Free energy of the three-state Potts ferromagnet on a two-dimensional net with coordination 4, 6 and 8

The infinite net has sites A, B and C in each cell (x,y). The bonds are A–A(0,1), A–B, A–B(0,−1), A–B(0,1), A–C(−1,0), B–B(0,1), B–C, B–C(0,−1), B–C(0,1) and their translates, where a bare letter means cell 0. Each site has one of the colours a, b, c, and δᵢⱼ is 1 for equal colours and 0 otherwise. The Boltzmann weight has a factor (3/2)^δᵢⱼ for each bond. Z sums these weights on a box of N sites with free boundaries. Bound p = lim (ln Z)/N, which is −βf per site.

Bounds are rounded outwards (lower ones down, upper ones up). Gaps and percentages come from the printed numbers.

The best product state found is uniform. By Gibbs–Bogoliubov, p is at least any state's entropy plus its mean log weight, here ln 3 + ln(3/2), so p ≥ 1.5040.

Order the sites by y, then x, then letter, and write the weight as a product of one factor W per site, which depends on that site and on a few earlier ones, its shield. Summing over the last site turns its W into a number R(shield), and so on backwards, so each site multiplies Z by between min R and max R. Moving a positive factor from some sites in one W to their translates in another leaves p unchanged, and can make R more even. Each site is numbered 0, and its shield 1, 2, … is the first k of its list, but always includes those before the semicolon, with which it interacts.
A: C(−1,0), B(0,−1), A(0,−1); C(0,−1), B(−1,0), B(1,−1), A(1,−1), A(−1,0)
B: A, C(0,−1), B(0,−1), A(0,−1); B(1,−1), A(1,−1), B(−1,0), C(1,−1)
C: B, B(0,−1); B(1,−1), A, A(1,−1), C(1,−1), B(−1,0), B(2,−1)
Shield states are listed up to permuting the colours.

With nothing moved, only the sites that interact with site 0 matter.
A: W = (3/2)^(δ₀₁ + δ₀₂ + δ₀₃), so R(aaa) = 27/8 + 2 = 43/8, R(aab) = R(aba) = R(abb) = 9/4 + 3/2 + 1 = 19/4, R(abc) = 3×3/2 = 9/2.
B: W = (3/2)^(δ₀₁ + δ₀₂ + δ₀₃ + δ₀₄), so R(aaaa) = 81/16 + 2 = 113/16, R(aaab) = R(aaba) = R(abaa) = R(abbb) = 27/8 + 3/2 + 1 = 47/8, R(aabb) = R(abab) = R(abba) = 2×9/4 + 1 = 11/2, and otherwise R = 21/4.
C: W = (3/2)^(δ₀₁ + δ₀₂), so R(aa) = 9/4 + 2 = 17/4, R(ab) = 2×3/2 + 1 = 4.
Hence 9/2 × 21/4 × 4 ≤ e^(3p) ≤ 43/8 × 113/16 × 17/4, and 1.516 ≤ p ≤ 1.695.

At k = 2, move factors from 2,3 of A to 0,1 of B; 1,3 of B to 0,2 of A; 1,4 of B to 0,3 of A; 3,4 of B to 0,1 of B; 2,3 of B to 0,1 of C and 1,2 of C to 0,3 of B.
A: W = (3/2)^(δ₀₁ + δ₀₂ + δ₀₃) · (11/12)^δ₂₃ · (10/9)^δ₀₂ · (13/12)^δ₀₃, so R(aaa) = 715/192 + 2×11/12 = 1067/192, R(aab) = 5/2 + 13/8 + 1 = 41/8, R(aba) = 39/16 + 5/3 + 1 = 245/48, R(abb) = 11/8 + 715/288 + 11/12 = 1375/288, R(abc) = 3/2 + 5/3 + 13/8 = 115/24.
B: W = (3/2)^(δ₀₁ + δ₀₂ + δ₀₃ + δ₀₄) · (12/11)^δ₀₁ · (9/10)^δ₁₃ · (12/13)^(−δ₀₁ − δ₀₃ + δ₁₄ + δ₃₄) · (13/14)^δ₂₃, so R(aaaa) = 6.040, R(aaab) = 5.700, R(aaba) = 3.682 + 1.500 + 0.923 = 6.105, R(aabb) = 5.628, R(aabc) = 5.784, R(abaa) = 5.231, R(abab) = 5.518, R(abac) = 5.293, R(abba) = 2.2792 + 2.0893 + 0.8571 ≈ 5.226, R(abbb) = 5.511, R(abbc) = 5.302, R(abca) = 5.339, R(abcb) = 5.648, R(abcc) = 5.271.
C: W = (3/2)^(δ₀₁ + δ₀₂) · (14/13)^δ₀₁ · (12/13)^δ₁₂, so R(aa) = 378/169 + 2×12/13 = 690/169, R(ab) = 21/13 + 3/2 + 1 = 107/26.
Hence, rounding outwards, 1375/288 × 5.225 × 690/169 ≤ e^(3p) ≤ 1067/192 × 6.105 × 107/26, and 1.541 ≤ p ≤ 1.647.

Next, arbitrary moved factors are optimized for each side separately, the lower one by a local search. The upper bound is then the Markov entropy decomposition, which replaces the entropy per site by that of a site given its shield. Gaps are relative to Δ = p − 1.5041, the gain over uniformly random states, which is 0.0754 at the midpoint of the best bounds.
k | shield states | p ≥ | p ≤ | gap/Δ | time
2 | 21 | 1.547 | 1.623 | 101% | 0.1 s
3 | 24 | 1.553 | 1.617 | 85% | 0.1 s
4 | 42 | 1.566 | 1.599 | 44% | 0.1 s
5 | 123 | 1.573 | 1.589 | 21% | 0.1 s
6 | 366 | 1.5759 | 1.5844 | 11% | 0.1 s
7 | 1,095 | 1.5775 | 1.5817 | 5.6% | 0.8 s
8 | 3,282 | 1.5782 | 1.5807 | 3.3% | 4 s

Adding B(−1,0) for A, B(1,−1) for B and A(1,−1) for C at k = 5 divides the gap by 2.1, while adding B(1,−1) for C at k = 3 removes 16% of it. The Bethe approximation, 1.5611, lies 23% of Δ below the best lower bound. At k = 6, the upper bound is 1.695 with nothing moved, no better with one-site factors, 1.5881 with pairs, 1.5849 with triples and 1.5844 with four-site factors, as with all factors.

The local distribution that attains the k = 8 upper bound has, uncertified, ⟨δᵢⱼ⟩ = 0.491, against 0.333 in the product state. With the weight (3/2)^(δᵢⱼ) changed to w^(δᵢⱼ), w = 15/11 gives p ≤ 1.4491 and w = 33/20 gives p ≤ 1.7326. As p is convex in ln w, with slope 3⟨δᵢⱼ⟩, chords to p ≥ 1.5782 prove 0.451 ≤ ⟨δᵢⱼ⟩ ≤ 0.540, averaged over bonds. For the entropy s = p − 3⟨δᵢⱼ⟩ ln(3/2) that means 0.92 ≤ s ≤ 1.04, out of ln 3 = 1.099.